Six protons in the 0h11/2 shell with pairing and a quadrupole force: bounds on the lowest I = 3 level

Six protons occupy one j = 11/2 orbit, a finite basis of 12 states, as in the simplest model of ¹⁵²Yb on a ¹⁴⁶Gd core. In MeV,
H = −2 n₀ − 0.76 n₂ − 0.27 n₄ + 0.26 n₆ + 0.51 n₈ + 0.05 n₁₀,
where n_J counts the pairs of angular momentum J = 0, 2, …, 10. The pair energies are those of a quadrupole–quadrupole attraction, rounded, with a further 1 MeV of attraction for J = 0. Bound E, the lowest of the three levels with total spin I = 3.

Bounds are rounded outwards (lower ones down, upper ones up), and the certificate's collected terms down. Gaps and percentages come from the printed numbers.

⟨H⟩ depends only on the mean n_J ≥ 0, so minimizing it under any conditions that every state obeys bounds E from below. There are 6·5/2 = 15 pairs, so E ≥ 15·(−2) = −30. Written as a sum over pairs, I² fixes X = 6 n₂ + 20 n₄ + 42 n₆ + 72 n₈ + 110 n₁₀ at I(I + 1) + 6·4·j(j + 1) = 12 + 858 = 870. These sum rules give −13.79, at n₀ = 78/11 and n₁₀ = 87/11.

The square of the rank-k multipole operator (k = 2, …, 11) can't be negative. Recoupled into pairs, it is G_k = 6 + 2 Σ R_k(J) n_J ≥ 0, with R_k(J) = −12{11/2 11/2 J; 11/2 11/2 k} (a 6j symbol). With v particles unpaired (the seniority), the quasi-spin Casimir gives n₀ = (6 − v)(8 − v)/24. The levels divide into 1 with v = 4 and 2 with v = 6, so n₀ ≤ 1/3.

Of these 11 inequalities the minimum violates six. Each step imposes the violated one that raises the bound most. Only the closest runners-up are named, and bounds come from the unrounded minima.
1. G₃ = 6 − (6006 n₀ + 3198 n₂ − 1058 n₄ − 2730 n₆ + 294 n₈ + 2574 n₁₀)/3003 is −15.0 there. Imposing G₃ ≥ 0 gives E ≥ −4.85, at n₀ = 258/77, n₆ ≈ 6.05 and n₁₀ ≈ 5.60. In its place, G₁₁ (which was −8.2) would give −5.07, n₀ ≤ 1/3 would give −5.73 and G₅ (which was −13) would give −6.60.
2. Imposing n₀ ≤ 1/3 gives E ≥ −3.34, at n₀ = 1/3, n₂ ≈ 1.71, n₄ ≈ 6.28 and n₁₀ ≈ 6.67. In its place, G₉ (which was −5.4) would give −4.49, G₅ (which was −8.5) would give −4.50 and G₁₁ (which was −1.0) would give −4.54.
3. G₄ = 6 + (6006 n₀ + 1614 n₂ − 2593 n₄ − 525 n₆ + 2373 n₈ − 2871 n₁₀)/3003 is −4.21 there. Imposing G₄ ≥ 0 gives E ≥ −2.70, at n₀ = 1/3, n₂ ≈ 3.260, n₄ ≈ 2.293, n₆ ≈ 2.912 and n₁₀ ≈ 6.203.
Now all 11 hold. For a certificate, subtract the conditions with rounded multipliers, collect terms, and give all 15 pairs the lowest coefficient:
H ≥ H − 0.4043 G₃ − 1.027 (1/3 − n₀) − 0.1506 G₄ − 0.009144 (X − 870)
≥ 4.2835 − 0.4656 n₀ − 0.4653 n₂ − 0.4653 n₄ − 0.4653 n₆ − 0.2278 n₈ − 0.4654 n₁₀
≥ 4.2835 − 15·0.4656 ≥ −2.71. The unrounded certificate, which isn't printed, proves the stronger −2.70.
Leaving out one group at a time, the linear program falls to −5.53 without the odd-rank G_k, to −4.35 without seniority and to −3.34 without the even-rank G_k.

Trial states in this sector bound E from above. The one of seniority 4, with n_J ≈ 0.33, 1.49, 2.08, 3.34, 4.59, 3.17, gives E ≤ 1.01. The best I = 3 vector in 51 determinants (30 ms), with n_J ≈ 0, 2.04, 2.33, 3.53, 3.10, 4.00, gives E ≤ 0.52. (A state of greatest G₂ does as well, to two decimals.) The best vector's excess of 3.23 MeV over −2.71 comes from the certificate's terms (multiplier times value in the unrounded state), led by 0.4043·4.13 for G₃ (52%), 0.2378·3.10 for n₈ (23%), 0.1506·3.10 for G₄ (14%) and 1.027·0.333 for (1/3 − n₀) (11%).

For O of the form a†a†a† (T1) or a†a†a (T2), the three-body terms of O†O + OO† ≥ 0 cancel, which leaves 28 matrix conditions on the n_J, of size ≤ 6. Step 3 violates 15, above all T2 at rank 5/2. That one implies 45 n₀ + 40 n₂ + 13 n₄ + 20 n₆ + 165 n₈ − 104 n₁₀ ≥ 0, where step 3 has −412, and this cut alone gives −2.07. With all 28, a minimum (uncertified) has n_J ≈ 0.33, 2.66, 2.46, 2.27, 2.41, 4.87.
conditions | E ≥ | gap | time
sum rules | −13.79 | 570% | <1 ms
linear program | −2.70 | 128% | 1 ms
+ T1 | −1.54 | 82% | 20 ms
+ T2 | −1.29 | 72% | 40 ms
Gaps to the upper bound are shares of the 2.51 MeV spread of the pair energies. So −1.29 ≤ E ≤ 0.52 MeV, with the lower bound from the T2 row, whose own certificate isn't printed.

Adding ⟨H⟩ ≤ 0.52 and extremizing each n_J encloses its mean in the true lowest state.
J | linear program | + T1, T2
0 | 0.00 to 0.34 | 0.00 to 0.34
2 | 0.00 to 4.29 | 0.45 to 3.22
4 | 0.22 to 6.08 | 1.13 to 4.53
6 | 0.00 to 6.53 | 1.41 to 5.43
8 | 0.00 to 7.30 | 1.71 to 5.39
10 | 2.62 to 6.21 | 3.14 to 4.88